Raising a 2-RDM bound without knowing the answer: one C=O bond and one C–C σ bond of propiolic acid with the three bonds at C3 each 8° out of plane

Propiolic acid (C₃H₂O₂, SMILES C#CC(=O)O, with its heavy atoms numbered from the left), with the three bonds at C3 each 8° out of plane. Bond lengths in Å: C2–C3 1.44; C3–O4 1.20. We keep 6 electrons in 6 localized RHF/6-31G orbitals, and freeze the other 30. Filled in the mean field: 1 = σ(C3–O4), 2 = σ(C2–C3), 3 = π(C3–O4). Empty: 4 = π*(C3–O4), 5 = σ*(C2–C3), 6 = σ*(C3–O4).

H = Σ h_pq E_pq + ½ Σ (pq|rs)(E_pq E_rs − δ_qr E_ps), where E_pq = a_p†a_q + b_p†b_q, and a and b annihilate up and down electrons. Our bounds are for this finite model, defined by these rounded integrals, with h_pq = h_qp, (pq|rs) = (qp|rs) = (rs|pq) and all others zero. Repulsion integrals under 12 were replaced by their mean field. All energies are in millihartree.
h11 = −4214, h22 = −3161, h33 = −3037, h44 = −2614, h55 = −2151, h66 = −2516, h12 = −108, h14 = −12, h15 = 31, h16 = 107, h23 = −12, h25 = 334, h26 = −97, h34 = 56, h45 = −61, h46 = −10, h56 = 73
(11|11) = 902, (11|22) = 412, (11|33) = 632, (11|44) = 565, (11|55) = 453, (11|66) = 769, (22|22) = 726, (22|33) = 350, (22|44) = 446, (22|55) = 674, (22|66) = 434, (33|33) = 589, (33|44) = 506, (33|55) = 374, (33|66) = 580, (44|44) = 544, (44|55) = 471, (44|66) = 556, (55|55) = 677, (55|66) = 472, (66|66) = 713
(13|13) = 74, (14|14) = 27, (15|15) = 15, (16|16) = 177, (24|24) = 26, (25|25) = 156, (26|26) = 21, (34|34) = 148, (36|36) = 32, (45|45) = 29, (46|46) = 43, (56|56) = 28
(11|15) = 14, (11|16) = −89, (11|25) = −100, (11|26) = 38, (11|34) = −61, (22|15) = −22, (22|16) = 76, (22|26) = −17, (22|34) = 92, (22|46) = 12, (22|56) = −16, (33|16) = −85, (33|25) = −67, (33|26) = 25, (33|34) = −100, (44|25) = −98, (44|34) = 19, (55|15) = −15, (55|16) = 80, (55|25) = −15, (55|26) = −15, (55|34) = 89, (66|16) = −58, (66|25) = −105, (66|26) = 26, (66|34) = −38
(12|16) = 13, (12|56) = −13, (13|24) = 16, (13|34) = −12, (13|45) = −12, (13|46) = 47, (14|36) = 27, (15|56) = 17, (16|25) = −33, (16|34) = 123, (23|24) = 16, (23|45) = −16, (24|35) = −14, (24|45) = −25, (24|46) = 15, (25|34) = −33, (25|56) = −15, (26|34) = −12, (26|56) = −18, (35|45) = 15, (45|46) = −13

We want a good lower bound on the energy E of the lowest singlet, and will compare with a trial state only at the end. The variational 2-RDM (two-electron reduced density matrix) lower bound, or bootstrap, is a semidefinite program. Its unknowns are the one- and two-body moments (expectation values), and it minimizes ⟨H⟩ under conditions that the true state meets. The moments that it finds, the minimizer, need not be those of any state. They can be taken real, and averaged over spin rotations. We start with the sum rules ⟨N⟩ = 6, ⟨E_pq N⟩ = 6⟨E_pq⟩ and ⟨S²⟩ = 0, and with ⟨O†O⟩ ≥ 0 for every O that removes two electrons (the P condition), adds two (Q) or moves one (G). At each step we try further conditions, going on to larger ones, up to a limit, if none gains much. We shortlist them by their results, and from that list keep the cheapest that gains at least half as much as the best.

For orbital 1, say, α1 = a1†a1, β1 = b1†b1, α1′ = 1 − α1, n1 = E11, m1 = 2 − n1, S1 is its spin, and z1, s1 and d1 project on zero, single and double occupation. Numbers are computed in floating point unless they are called proved. Proved bounds are rounded outwards. Unproved energies and gains can be off by 1 in their last digit, as we round them so that they add up. Working uses the printed numbers, an expectation value given without working uses the unrounded moments, and a 0 may be a small number rounded.

Step 1. P, Q and G give −13249.497. We show a few of the moments, rounded, in units of 10⁻⁴.
moment | meaning | minimizer
m3 | holes in π(C3–O4) | 600
n4 | electrons in π*(C3–O4) | 598
n6 | electrons in σ*(C3–O4) | 157
m3n4 | holes in π(C3–O4) times electrons in π*(C3–O4) | 1081
m2n5 | holes in σ(C2–C3) times electrons in σ*(C2–C3) | 266
m1n6 | holes in σ(C3–O4) times electrons in σ*(C3–O4) | 224
S3·S4 | spin correlation of π(C3–O4) and π*(C3–O4) | −62
S1·S6 | spin correlation of σ(C3–O4) and σ*(C3–O4) | −50
S4·S6 | spin correlation of π*(C3–O4) and σ*(C3–O4) | −37
E43² | a pair from π(C3–O4) to π*(C3–O4) | −2962
E61E43 | electrons from σ(C3–O4) to σ*(C3–O4) and from π(C3–O4) to π*(C3–O4) | −1636
E52² | a pair from σ(C2–C3) to σ*(C2–C3) | −1513

Erdahl's T1 condition is ⟨O†O + OO†⟩ ≥ 0 for any sum O of products of three annihilators. The three-body terms cancel. T2 is like T1, but for products of a creator followed by two annihilators. The negative eigenvalues of the whole T1 matrix, over spin orbitals, add up to −760 in those units, with most weight on products of the orbitals 245 (14%), 136 (11%), 235 (5%) and 256 (5%). Those of T2 add up to −3671, led by 3†25 (5%), 2†24 (3%), 4†34 (3%) and 4†16 (3%).

To find the numbered tests, we scan thousands of simple inequalities at the minimizer, and pick a few that it breaks, favouring short ones with a large estimated gain.

(1) The spin of π(C3–O4) can couple to σ(C2–C3) only while that holds one electron, and S2·S3 is −¾ in a singlet and ¼ in a triplet. So S2·S3 ≥ −¾ s2.
⟨¾ s2 + S2·S3⟩ = ¾(9) + (−15) = −8.25, which is impossible.

(2) W = S4·S5 − S5·S6 vanishes unless σ*(C2–C3) has an unpaired electron. If only orbital 4 has one too, W ≥ −¾, and if only 6 has, W ≥ −¼. If both have, W is 0 in the quartet and ±½√3 in the doublets. So, rounding down, W ≥ −⅞ s5.
⟨⅞ s5 + S4·S5 − S5·S6⟩ = ⅞(7) + (−12) − 8 ≈ −13.9, which is impossible.

T2′ extends T2 by letting each of its two squares add its own single annihilators, on any of the same orbitals, to O. Braces limit O to some orbitals. Three sets in braces give the orbitals for each of O's three factors. We can ask that a few orbitals have a positive reduced density matrix, with only the electron numbers and spins that the other orbitals can complete. Its higher moments are new unknowns, shared with any other condition on those orbitals.
A condition's cost is its number of Lagrange multipliers: one for an equation or inequality, and r(r + 1)/2 for each spin block with r rows, which makes 2034 for P, Q and G. Its least eigenvalue is that of its matrix at the current minimizer, in the moments' units, with a row for each distinct product of operators. Its gain is the rise in the bound when we add it and solve again. A density matrix has a row for each allowed state. Higher moments are chosen to make the least eigenvalue as large as possible, even where kept conditions share them.
To search for good orbitals for a type of condition, we estimate the gains of many choices, solve with up to three of the most promising, and list the best. Other candidates may just take the orbitals of a numbered test. In all we solve with 15 conditions, and list 7.
condition | cost | least eigenvalue | gain
(2) alone | 1 | – | 0.107
T2 on {3,5,6}†{2}{5} | 27 | −11 | 0.235
(1) for every choice of orbitals | 30 | – | 0.137
T1 on {2,4,5} | 37 | −12 | 0.526
density matrix of {2,3,5} | 105 | −1.5 | 0.979
T2′ on {3,5}†{2}{3,5} | 115 | −15 | 0.331
T1 on {3,4}{2,4,5}{2,4,5} | 130 | −22 | 1.132
We keep the density matrix of {2,3,5}, and the bound rises to −13248.518.

Step 2. From here on we mostly pick moments that have changed a lot, or that a test below depends on.
moment | meaning | last minimizer | minimizer
n5 | electrons in σ*(C2–C3) | 137 | 129
m2m3 | holes in σ(C2–C3) times holes in π(C3–O4) | 112 | 65
m2n4 | holes in σ(C2–C3) times electrons in π*(C3–O4) | 109 | 74
S1·S6 | spin correlation of σ(C3–O4) and σ*(C3–O4) | −50 | −52
E61E43 | electrons from σ(C3–O4) to σ*(C3–O4) and from π(C3–O4) to π*(C3–O4) | −1636 | −1663

The negative eigenvalues of T1 add up to −610, led by 245 (9%), 136 (8%), 235 (8%) and 236 (6%). Those of T2 add up to −2953, led by 3†34 (3%), 4†34 (3%), 4†16 (3%) and 5†25 (2%).

(3) This tests the amplitude for moving a pair from σ*(C2–C3) to σ*(C3–O4) with the T2 operators u = E65a2, v = E12a2 and w = E56a2, writing (u,v) for ⟨u†v + vu†⟩.
(u,u) = ⟨n5 − ½ m2n5 + ½ m2n6 − ½ n5n6 − 2 S5·S6⟩ = 129 − ½(247) + ½(75) − ½(66) − 2(7) = −4, which is already impossible
(v,v) = ⟨½ m1 + z2 − ½ m1m2⟩ = ½(152) + 62 − ½(68) = 104
(w,w) = ⟨n6 + ½ m2n5 − ½ m2n6 − ½ n5n6 − 2 S5·S6⟩ = 156 + ½(247) − ½(75) − ½(66) − 2(7) = 195
(u,v) = ⟨½ E21E65⟩ = ½(43) = 21.5
(u,w) = ⟨E65²⟩ = 41
(v,w) = ⟨½ E12E65⟩ = ½(13) = 6.5
For O = 5u − v − w, (O,O) = 25(−4) + 104 + 195 − 10(21.5) − 10(41) + 2(6.5) = −413, which is impossible.

(4) The spin of σ*(C3–O4) can't pair fully with σ(C3–O4) and π*(C3–O4) at once. They have spin j ≤ 1, and its product with a spin ½ is at least −(j + 1)/2. So S6·(S1 + S4) ≥ −s6.
⟨s6 + S1·S6 + S4·S6⟩ = 79 + (−52) + (−35) = −8, which is impossible.

(5) An odd number of electrons in π*(C3–O4) leaves a net spin. With Y = n4 − 1 and T = S4 + 2 S5, Y + 2Tz is odd, so its square is at least 1, and averaging over rotations gives 3Y² + 4T² ≥ 3.
⟨Y²⟩ = ⟨1 − n4 + 2 d4⟩ = 10000 − 597 + 2(240) = 9883
⟨T²⟩ = ⟨¾ s4 + 3 s5 + 4 S4·S5⟩ = ¾(117) + 3(10) + 4(−12) ≈ 70
⟨3Y² + 4T² − 3⟩ = 3(9883) + 4(70) − 30000 = −71, which is impossible.

Doublet or quartet limits O to that spin.
We solve with 27 conditions, and list 12. From a long list like this one we also drop some at random, but never the best of all.
condition | cost | least eigenvalue | gain
(5) alone | 1 | – | 0.038
(3) alone | 1 | – | 0.031
(4) alone | 1 | – | 0.035
density matrix of {4,5} | 15 | −0.76 | 0.048
density matrix of {1,4,6} | 105 | −0.77 | 0.288
T1 on {3,4}{2,4,5}{2,4,5} | 130 | −12 | 0.427
T2 on {1,5,6}†{2}{2,5,6} | 141 | −9.1 | 0.100
quartet T1 | 210 | −8.9 | 0.520
T1 on {1,2,5,6} | 220 | −12 | 0.509
T1 on {1}{2,5,6}{1,2,3,4} | 246 | −11 | 0.524
density matrices of {1,2,5}, {1,2,6} and {1,3,6} | 315 | −1.4 | 0.921
T2′ on {1,3,4,6}†{6}{1,2,3} | 673 | −8.7 | 0.547
We keep quartet T1, and the bound rises to −13247.998.

Step 3.
moment | meaning | last minimizer | minimizer
m1 | holes in σ(C3–O4) | 152 | 149
S2·S3 | spin correlation of σ(C2–C3) and π(C3–O4) | −8 | −5
S4·S6 | spin correlation of π*(C3–O4) and σ*(C3–O4) | −35 | −27
S5·S6 | spin correlation of σ*(C2–C3) and σ*(C3–O4) | 7 | 0
E43² | a pair from π(C3–O4) to π*(C3–O4) | −2919 | −2936

The negative eigenvalues of T1 add up to −493, led by 134 (8%), 346 (7%), 245 (7%) and 235 (6%). Those of T2 add up to −2852, led by 4†34 (4%), 3†34 (3%), 6†34 (2%) and 5†25 (2%).

(6) W = 3 S1·S6 − 5 S1·S4 vanishes unless σ(C3–O4) has an unpaired electron. If only orbital 6 has one too, W ≥ −9/4, and if only 4 has, W ≥ −5/4. If both have, W is −½ in the quartet and −3 or 4 in the doublets. So W ≥ −3 s1.
⟨3 s1 + 3 S1·S6 − 5 S1·S4⟩ = 3(77) + 3(−52) − 5(23) = −40, which is impossible.

(7) This tests the amplitude for moving two electrons from σ(C2–C3) and π*(C3–O4) to π(C3–O4) and σ*(C2–C3) with the T1 operators u = a2b3a5, v = b2a3a5, w = a2b2a4 and x = a2b2a5.
(u,u) = ⟨α2β3α5 + α2′β3′α5′⟩ = ⟨½ n5 + ¼ m2m3 − ¼ m2n5 − ¼ m3n5 − ⅓ S2·S3 + ⅓ S2·S5 − ⅓ S3·S5⟩ = 5
(v,v) = ⟨β2α3α5 + β2′α3′α5′⟩ = ⟨½ n5 + ¼ m2m3 − ¼ m2n5 − ¼ m3n5 − ⅓ S2·S3 − ⅓ S2·S5 + ⅓ S3·S5⟩ = 6
(w,w) = ⟨α2β2α4 + α2′β2′α4′⟩ = ⟨½ n4 + z2 − ½ m2n4⟩ = 320
(x,x) = ⟨α2β2α5 + α2′β2′α5′⟩ = ⟨½ n5 + z2 − ½ m2n5⟩ = 4
(u,v) = ⟨−a2†b3†b2a3⟩ = ⟨⅔ S2·S3⟩ = −3
(u,w) = ⟨a5†b3†b2a4⟩ = ⟨⅓ E32E54 + ⅙ E52E34⟩ = 50
(u,x) = ⟨−b3†b2α2′ + b3†b2α5⟩ = ⟨−½ E32m2 + ⅓ E32n5 + ⅙ E52E35⟩ = −1
(v,w) = ⟨−a3†a5†a4a2⟩ = ⟨−⅙ E32E54 + ⅙ E52E34⟩ = −53
(v,x) = ⟨a3†a2β2′ − a3†a2α5⟩ = ⟨½ E32m2 − ⅙ E32n5 + ⅙ E52E35⟩ = 1
(w,x) = ⟨a5†a4 − a5†a4α2′ − a5†a4β2′⟩ = ⟨½ E54 − ½ E54m2⟩ = 13
For O = 3u − 3v − w + x, (O,O) = 9(5) + 9(6) + 320 + 4 − 18(−3) − 6(50) + 6(−1) + 6(−53) − 6(1) − 2(13) = −179, which is impossible.

We solve with 17 conditions, and list 9.
condition | cost | least eigenvalue | gain
(7) alone | 1 | – | 0.234
T1 on {2}{2,3}{4,5} | 24 | −9.0 | 0.260
density matrix of {1,4,6} | 105 | −0.93 | 0.114
(6) for every choice of orbitals | 120 | – | 0.053
density matrices of {1,2,5}, {1,2,6} and {1,3,6} | 315 | −1.3 | 0.671
T2 on {2,5}†{2,4,5}{3,4,6} | 731 | −19 | 0.808
T2′ on {2,5}†{2,3,5}{2,3,4,5} | 819 | −20 | 0.783
T1 on {2,3,4,5,6} | 875 | −16 | 1.357
T1 on {1,2,3}{2,3,4}{4,5,6} | 900 | −22 | 1.379
We keep T2 on {2,5}†{2,4,5}{3,4,6}, and the bound rises to −13247.190.

Step 4.
moment | meaning | last minimizer | minimizer
n4n5 | electrons in π*(C3–O4) times electrons in σ*(C2–C3) | 59 | 39
S2·S3 | spin correlation of σ(C2–C3) and π(C3–O4) | −5 | −10
E62 | an electron from σ(C2–C3) to σ*(C3–O4) | 138 | 120
E43n4 | an electron from π(C3–O4) to π*(C3–O4), times electrons in π*(C3–O4) | −148 | −153
E42E64 | electrons from σ(C2–C3) to π*(C3–O4) and from π*(C3–O4) to σ*(C3–O4) | −32 | −47

The negative eigenvalues of T1 add up to −386, led by 134 (10%), 146 (8%), 346 (8%) and 256 (8%). Those of T2 add up to −2099, led by 4†34 (4%), 6†34 (4%), 3†34 (3%) and 3†16 (3%).

(8) This tests the amplitude for moving an electron from π(C3–O4) to π*(C3–O4) with the T1 operators u = a1a3b4, v = a1a4b4, w = b1a3a4 and x = a3b4a6.
(u,u) = ⟨α1α3β4 + α1′α3′β4′⟩ = ⟨½ n4 + ¼ m1m3 − ¼ m1n4 − ¼ m3n4 + ⅓ S1·S3 − ⅓ S1·S4 − ⅓ S3·S4⟩ = 27
(v,v) = ⟨α1α4β4 + α1′α4′β4′⟩ = ⟨½ m1 + d4 − ½ m1n4⟩ = 258
(w,w) = ⟨β1α3α4 + β1′α3′α4′⟩ = ⟨½ n4 + ¼ m1m3 − ¼ m1n4 − ¼ m3n4 − ⅓ S1·S3 − ⅓ S1·S4 + ⅓ S3·S4⟩ = 6
(x,x) = ⟨α3β4α6 + α3′β4′α6′⟩ = ⟨½ m3 − ¼ m3n4 − ¼ m3n6 + ¼ n4n6 − ⅓ S3·S4 + ⅓ S3·S6 − ⅓ S4·S6⟩ = 64
(u,v) = ⟨−a4†a3α1′ + a4†a3β4⟩ = ⟨½ E43n4 − ⅙ E43m1 − ⅙ E41E13⟩ = −72
(u,w) = ⟨−a1†b4†b1a4⟩ = ⟨⅔ S1·S4⟩ = 15
(u,x) = ⟨−a6†a1α3′ + a6†a1β4⟩ = ⟨−⅙ E61m3 + ⅓ E61n4 − ⅙ E63E31 + ⅙ E41E64⟩ = −2
(v,w) = ⟨a1†b4†b1a3⟩ = ⟨−⅙ E43m1 + ⅓ E41E13⟩ = −5
(v,x) = ⟨−a3†a6†a4a1⟩ = ⟨−⅙ E31E64 + ⅙ E61E34⟩ = 103
(w,x) = ⟨−a6†b4†b1a4⟩ = ⟨−⅙ E61n4 − ⅓ E41E64⟩ = 2
For O = 2u + v − w − x, (O,O) = 4(27) + 258 + 6 + 64 + 4(−72) − 4(15) − 4(−2) − 2(−5) − 2(103) + 2(2) = −96, which is impossible.

(9) This tests the amplitude for moving two electrons from σ(C3–O4) and π*(C3–O4) to π(C3–O4) and σ*(C3–O4) with the T2 operators u = E63a4, v = E13a4, w = E64a4 and x = E24a3.
(u,u) = ⟨n4 − ½ m3n4 + ½ m3n6 − ½ n4n6 − 2 S3·S6⟩ = 11
(v,v) = ⟨m3 − ½ m1m3 + ½ m1n4 − ½ m3n4 − 2 S1·S3⟩ = 115
(w,w) = ⟨½ n6 + d4 − ½ n4n6⟩ = 258
(x,x) = ⟨m3 − ½ m2m3 + ½ m2n4 − ½ m3n4 − 2 S2·S4⟩ = 53
(u,v) = ⟨−½ E61n4 + E63E31⟩ = 4
(u,w) = ⟨½ E43n4 + ½ E63E46⟩ = −67
(u,x) = ⟨−½ E63E32 − ½ E42E64⟩ = 4
(v,w) = ⟨½ E31E64⟩ = −140
(v,x) = ⟨−½ E23E31 − ½ E41E24⟩ = 2
(w,x) = ⟨−½ E32E64 − ½ E62E34⟩ = 27
For O = 4u + 2v + 2w − x, (O,O) = 16(11) + 4(115) + 4(258) + 53 + 16(4) + 16(−67) − 8(4) + 8(−140) − 4(2) − 4(27) = −555, which is impossible.

We solve with 15 conditions, and list 8.
condition | cost | least eigenvalue | gain
(9) with any coefficients | 10 | −22 | 0.130
T1 on {4}{1,6}{3,4} | 24 | −18 | 0.145
T2 on {1,2,6}†{4}{3,4} | 51 | −18 | 0.168
density matrix of {1,3,6} | 105 | −0.57 | 0.140
T1 on {1,3,4,6} | 220 | −22 | 0.359
T1 on {1,2,3,4,6} | 875 | −25 | 1.013
T1 on {1,2,3}{2,3,4}{4,5,6} | 900 | −22 | 0.768
T2 on {1,4,6}†{1,3,6}{3,4,6} | 1074 | −23 | 0.451
We keep T1 on {1,2,3,4,6}, and the bound rises to −13246.177.

Step 5.
moment | meaning | last minimizer | minimizer
d4 | π*(C3–O4) doubly occupied | 243 | 222
d6 | σ*(C3–O4) doubly occupied | 39 | 33
m1 | holes in σ(C3–O4) | 148 | 143
S3·S4 | spin correlation of π(C3–O4) and π*(C3–O4) | −60 | −71
E41² | a pair from σ(C3–O4) to π*(C3–O4) | −97 | −190

The negative eigenvalues of T1 add up to −161, led by 245 (11%), 125 (10%), 256 (9%) and 235 (8%). Those of T2 add up to −805, led by 5†25 (5%), 6†25 (4%), 3†25 (4%) and 1†25 (4%).

(10) This tests the amplitude for moving two electrons from σ(C2–C3) and σ*(C2–C3) to σ(C3–O4) and σ*(C3–O4) with the T1 operators u = a1a6b6, v = a2b5a6, w = b2a5a6 and x = a3b4a6.
(u,u) = ⟨α1α6β6 + α1′α6′β6′⟩ = ⟨½ m1 + d6 − ½ m1n6⟩ = 5
(v,v) = ⟨α2β5α6 + α2′β5′α6′⟩ = ⟨½ m2 − ¼ m2n5 − ¼ m2n6 + ¼ n5n6 − ⅓ S2·S5 + ⅓ S2·S6 − ⅓ S5·S6⟩ = 4
(w,w) = ⟨β2α5α6 + β2′α5′α6′⟩ = ⟨½ m2 − ¼ m2n5 − ¼ m2n6 + ¼ n5n6 − ⅓ S2·S5 − ⅓ S2·S6 + ⅓ S5·S6⟩ = 9
(x,x) = ⟨α3β4α6 + α3′β4′α6′⟩ = ⟨½ m3 − ¼ m3n4 − ¼ m3n6 + ¼ n4n6 − ⅓ S3·S4 + ⅓ S3·S6 − ⅓ S4·S6⟩ = 70
(u,v) = ⟨−a1†b6†b5a2⟩ = ⟨−⅓ E12E65 − ⅙ E62E15⟩ = −7
(u,w) = ⟨a1†b6†b2a5⟩ = ⟨⅙ E12E65 + ⅓ E62E15⟩ = 7
(u,x) = ⟨−a1†b6†b4a3⟩ = ⟨−⅓ E13E64 − ⅙ E63E14⟩ = 12
(v,w) = ⟨−a2†b5†b2a5⟩ = ⟨⅔ S2·S5⟩ = −2
(v,x) = ⟨a2†b5†b4a3⟩ = ⟨⅓ E23E54 + ⅙ E53E24⟩ = 5
(w,x) = ⟨−a5†b2†b4a3⟩ = ⟨−⅙ E23E54 − ⅓ E53E24⟩ = −2
For O = 4u + 3v − w − x, (O,O) = 16(5) + 9(4) + 9 + 70 + 24(−7) − 8(7) − 8(12) − 6(−2) − 6(5) + 2(−2) = −147, which is impossible.

We solve with 20 conditions, and list 10.
condition | cost | least eigenvalue | gain
(10) alone | 1 | – | 0.020
density matrix of {1,2,5} | 105 | −0.70 | 0.121
T1 on {6}{1,2,3}{4,5,6} | 141 | −6.1 | 0.023
T2′ on {1,2,5,6}†{5}{1,2,5} | 442 | −3.4 | 0.032
density matrix of {1,2,5,6} | 860 | −0.45 | 0.539
T1 on {1,2,4,5,6} | 875 | −9.2 | 0.308
T1 on {1,2,3}{2,3,4}{4,5,6} | 900 | −8.3 | 0.199
T2 on {1,2,5,6}†{2,5}{1,2,5,6} | 1386 | −8.8 | 0.148
T2 on {1,2,4,5,6}†{2,5}{2,3,4,5} | 2155 | −5.6 | 0.300
all of T1 | 2695 | −12 | 0.765
We keep the density matrix of {1,2,5,6}, and the bound rises to −13245.638.

Step 6.
moment | meaning | last minimizer | minimizer
m1m2 | holes in σ(C3–O4) times holes in σ(C2–C3) | 54 | 6
m1n5 | holes in σ(C3–O4) times electrons in σ*(C2–C3) | 53 | 7
m2n6 | holes in σ(C2–C3) times electrons in σ*(C3–O4) | 63 | 15
E43² | a pair from π(C3–O4) to π*(C3–O4) | −2888 | −2890
E42E53 | electrons from σ(C2–C3) to π*(C3–O4) and from π(C3–O4) to σ*(C2–C3) | 290 | 265

The negative eigenvalues of T1 add up to −65, led by 245 (13%), 125 (8%), 346 (8%) and 334 (8%). Those of T2 add up to −352, led by 4†34 (7%), 3†25 (6%), 4†25 (6%) and 3†34 (5%).

We solve with 7 conditions, and list 6.
condition | cost | least eigenvalue | gain
T2 on {2,3,4,5}†{3,5}{2,3,4} | 1200 | −3.9 | 0.104
all of T1 | 2695 | −6.6 | 0.371
quartet T2 on {1,2,3,4,6}†{1,3,4,5,6}{2,3,4,5,6} | 2850 | −3.5 | 0.296
T2′ on {1,2,3,4,6} | 10455 | −7.4 | 0.268
all of T2 | 27531 | −10 | 0.946
all of T2′ | 30201 | −18 | 0.946
We keep all of T2, and the bound rises to −13244.692.

We stop here, as the conditions have grown too costly.

How much is still missing? The bound has risen by 4.805, while the sum of T2's negative eigenvalues, in units of 10⁻⁴, has gone from −3671 to 0. But that sum can't see what T2 itself misses, so a small one doesn't mean a small gap. To know, we need an upper bound.
A configuration lists the number of electrons in each orbital. The upper bound comes from a trial state, here the lowest singlet eigenvector, at −13244.611. Its main configurations, with their weights rounded down, are 222000 95.9%, 220200 2.0%, 121101 0.74%, 202020 0.47%, 221100 0.25%, 022002 0.25%. So the gap was 4.886 and is now 0.081, with 98% of it closed.

These six additions cost 30312. Leaving out each addition in turn would lose 0.000, 0.000, 0.000, 0.000, 0.001 and 0.946. So T1 on {1,2,3,4,6}, for one, could now be dropped. For comparison, P, Q and G would leave 0.808 with all of T1 at a cost of 2695, or 0.082 with all of T2′ at a cost of 30201.

For the conditions that we kept, the Lagrange multipliers write H as a constant plus terms with nonnegative expectation values (a sum-of-squares certificate, too long to print). Rounding them and the trial state, checking in exact arithmetic and rounding the result outwards proves −13244.692 ≤ E ≤ −13244.611.
Evaluating the certificate in the trial state shows where the remaining gap is, rounded so as to add up: 0.001 in Q, 0.044 in G, 0.007 in the density matrix of {1,2,5,6} and 0.029 in all of T2. The other conditions have under 0.001 each.